Certified correlations of the spin-½ Heisenberg meta-phenylene chain

Each cell n ∈ ℤ has spins aₙ, bₙ, cₙ, dₙ, fₙ and gₙ of length ½ (ħ = 1), and

H = Σₙ [aₙ·bₙ + bₙ·cₙ + cₙ·fₙ + fₙ·gₙ + aₙ·dₙ + dₙ·gₙ + gₙ·aₙ₊₁].

Bound the mean of O = cₙ·dₙ, averaged over n, in every ground state, and then other correlations.

Bounds, including those on probabilities, are rounded outwards (lower ones down, upper ones up). Widths and probabilities come from the printed bounds.

The spectrum of O runs from −0.75 to 0.25. A matrix-product state of bond dimension χ = 48 has energy at most U = −2.906 per cell. A ground state of H is a trial state for H + tΣₙO, so if that operator's energy is at least L(t), then t⟨O⟩ ≥ L(t) − U.

For t = 0.5, that operator is the sum of the translates of

K = a₂·b₂ + b₂·c₂ + c₂·f₂ + f₂·g₂ + a₂·d₂ + d₂·g₂ + 0.5 g₁·a₂ + 0.5 g₂·a₃ + 0.5 c₂·d₂.

The lowest sectors of K begin at −2.985 for total spin 0, −3.068 for 1 and −2.138 for 2. So ⟨O⟩ ≥ (−3.068 + 2.906)/0.5 ≥ −0.324.

For t = −0.5, take

K = a₂·b₂ + b₂·c₂ + c₂·f₂ + f₂·g₂ + a₂·d₂ + d₂·g₂ + 0.5 g₁·a₂ + 0.5 g₂·a₃ − 0.5 c₂·d₂.

The lowest sectors of K begin at −2.750 for total spin 0, −2.8545 for 1 and −2.091 for 2. So ⟨O⟩ ≤ (−2.855 + 2.906)/(−0.5) ≤ −0.102.

Averaged over translations, any state's density matrix on the consecutive sites a₁, b₁, c₁, d₁, f₁, g₁, a₂, b₂, c₂, d₂, f₂ (written a₁…f₂) has equal marginals on its first and last five spins. Minimizing the energy over all such matrices, at round values of t picked with hindsight from the optimization below, gives:

t | L(t) | ⟨O⟩
−1 | −2.807 | ≤ −0.099
−0.5 | −2.844 | ≤ −0.124
−0.2 | −2.8877 | ≤ −0.091
0.2 | −2.9735 | ≥ −0.338
0.5 | −3.059 | ≥ −0.306
1 | −3.240 | ≥ −0.334

With t optimized for each side, and shown rounded, the interval closes as follows. Each row rests on separate certificates, which are not printed. Widths are fractions of the operator's spectral range.

best cluster tried of each length, by L(0) | L(0) | best t (lower, upper) | ⟨O⟩ | width | time
a₁…a₂ | −3.045 | 1.208, −1.325 | −0.443 to 0.026 | 47% | 0.3 s
g₁…a₃ | −2.937 | 0.549, −0.56 | −0.324 to −0.103 | 22% | 0.09 s
f₁…a₃ | −2.937 | 0.55, −0.56 | −0.324 to −0.103 | 22% | 0.2 s
g₁…c₃ | −2.930 | 0.4812, −0.49 | −0.311 to −0.118 | 19% | 0.5 s
a₁…f₂ | −2.927 | 0.45, −0.46 | −0.306 to −0.124 | 18% | 2 s

Without any U, a₁…f₂ allows −0.75 to 0.25; with U = −1.74999 (χ = 1), −0.747 to 0.25; with U = −2.489 (χ = 2), −0.608 to 0.154; with U = −2.85 (χ = 4), −0.389 to −0.044.

The same method bounds other means. The last two columns, from the density matrix that gives L(0) and from the trial state, are uncertified.

operator | spectral range | proved on a₁…f₂ | width | at L(0) | trial state
aₙ·bₙ | 1 | −0.521 to −0.313 | 21% | −0.422 | −0.431
bₙ·cₙ | 1 | −0.570 to −0.361 | 21% | −0.471 | −0.469
aₙ·dₙ | 1 | −0.536 to −0.340 | 20% | −0.442 | −0.442
gₙ·aₙ₊₁ | 1 | −0.359 to −0.151 | 21% | −0.258 | −0.221
cₙ·dₙ | 1 | −0.306 to −0.124 | 18% | −0.214 | −0.220
dₙ·fₙ | 1 | 0.162 to 0.235 | 7.3% | 0.206 | 0.206
aₙ·cₙ | 1 | 0.148 to 0.228 | 8.0% | 0.195 | 0.196
fₙ·aₙ₊₁ | 1 | 0.071 to 0.201 | 13% | 0.146 | 0.119
bₙ·fₙ | 1 | 0.177 to 0.240 | 6.3% | 0.216 | 0.212

These averages over n have consequences. The spins aₙ and bₙ are entangled for at least some n, as −0.313 < −0.25, the limit for separable states, and form a singlet with mean probability 56.3 to 77.1%. The spins bₙ and cₙ are entangled for at least some n, as −0.361 < −0.25, and form a singlet with mean probability 61.1 to 82.0%. The spins aₙ and dₙ are entangled for at least some n, as −0.34 < −0.25, and form a singlet with mean probability 59.0 to 78.6%.